One hole at infinite repulsion on a graph of six sites and six bonds

Five electrons, at most one to a site, move with the hopping T for each spin, whose one-particle matrix is also called T. For this Hamiltonian H, enclose the lowest eigenvalue E₀, and compare it with the fully polarized states, for
  (a) T = (c₁†c₂ + c₂†c₃ + c₃†c₄ + 2c₃†c₅ + 3c₄†c₅ + 3c₅†c₆ + h.c.)
  (b) T = (c₁†c₂ + 2c₂†c₃ + c₃†c₄ + c₃†c₅ + c₄†c₅ + 2c₅†c₆ + h.c.)
  (c) T = (2c₁†c₂ + c₂†c₃ + 3c₃†c₄ + c₃†c₅ + 2c₄†c₅ + 2c₅†c₆ + h.c.)
  (d) T = (c₁†c₂ + 2c₂†c₃ + 2c₃†c₄ + c₃†c₅ + c₄†c₅ + 3c₅†c₆ + h.c.)

Bounds are rounded outwards (lower ones down, upper ones up). Percentages come from the rounded numbers as printed.

(a) Split a state by the hole's site. Each hop maps one part unitarily onto another, so by Cauchy–Schwarz the energy is at least that of one particle whose amplitudes are the parts' norms, with every hopping negative (Nagaoka). For a positive vector, the least ratio of image to vector bounds that matrix from below. The negative hoppings map (1, 3, 14, 18, 25, 15) to (−3, −15, −71, −89, −127, −75), so E₀ ≥ −5.08.

Among polarized electrons the hole moves with −T. Here −T already has only negative hoppings, so a polarized state is a ground state. The amplitudes (0, 1, 4, 5, 7, 4) go to (−1, −4, −20, −25, −35, −21), and ⟨H⟩ = −538/107 ≤ −5.0280.

Hence −5.08 ≤ E₀ ≤ −5.0280, a gap of 1.0% of the trial energy's depth below the spectrum's mean (at 0). Numerically (uncertified) E₀ ≈ −5.0329, so the lower bound has 91% of the slack.

(b) The negative hoppings map (5, 14, 19, 12, 18, 12) to (−14, −43, −58, −37, −55, −36), so E₀ ≥ −37/12 ≥ −3.0834.

Here −T already has only negative hoppings, so a polarized state is a ground state. The amplitudes (2, 6, 8, 5, 7, 5) go to (−6, −18, −24, −15, −23, −14), and ⟨H⟩ = −618/203 ≤ −3.0443.

Hence −3.0834 ≤ E₀ ≤ −3.0443, a gap of 1.3% of the trial energy's depth below the spectrum's mean (at 0). Numerically E₀ ≈ −3.0492, so the lower bound has 87% of the slack.

(c) The negative hoppings map (4, 7, 23, 25, 21, 10) to (−14, −31, −103, −111, −93, −42), so E₀ ≥ −103/23 ≥ −4.4783.

Here −T already has only negative hoppings, so a polarized state is a ground state. The amplitudes (1, 2, 7, 8, 7, 3) go to (−4, −9, −33, −35, −29, −14), and ⟨H⟩ = −778/176 = −389/88 ≤ −4.4204.

Hence −4.4783 ≤ E₀ ≤ −4.4204, a gap of 1.3% of the trial energy's depth below the spectrum's mean (at 0). Numerically E₀ ≈ −4.4292, so the lower bound has 85% of the slack.

(d) The negative hoppings map (3, 9, 15, 12, 17, 13) to (−9, −33, −59, −47, −66, −51), so E₀ ≥ −59/15 ≥ −3.9334.

Here −T already has only negative hoppings, so a polarized state is a ground state. The amplitudes (1, 4, 7, 6, 8, 6) go to (−4, −15, −28, −22, −31, −24), and ⟨H⟩ = −784/202 = −392/101 ≤ −3.8811.

Hence −3.9334 ≤ E₀ ≤ −3.8811, a gap of 1.3% of the trial energy's depth below the spectrum's mean (at 0). Numerically E₀ ≈ −3.8844, so the lower bound has 94% of the slack.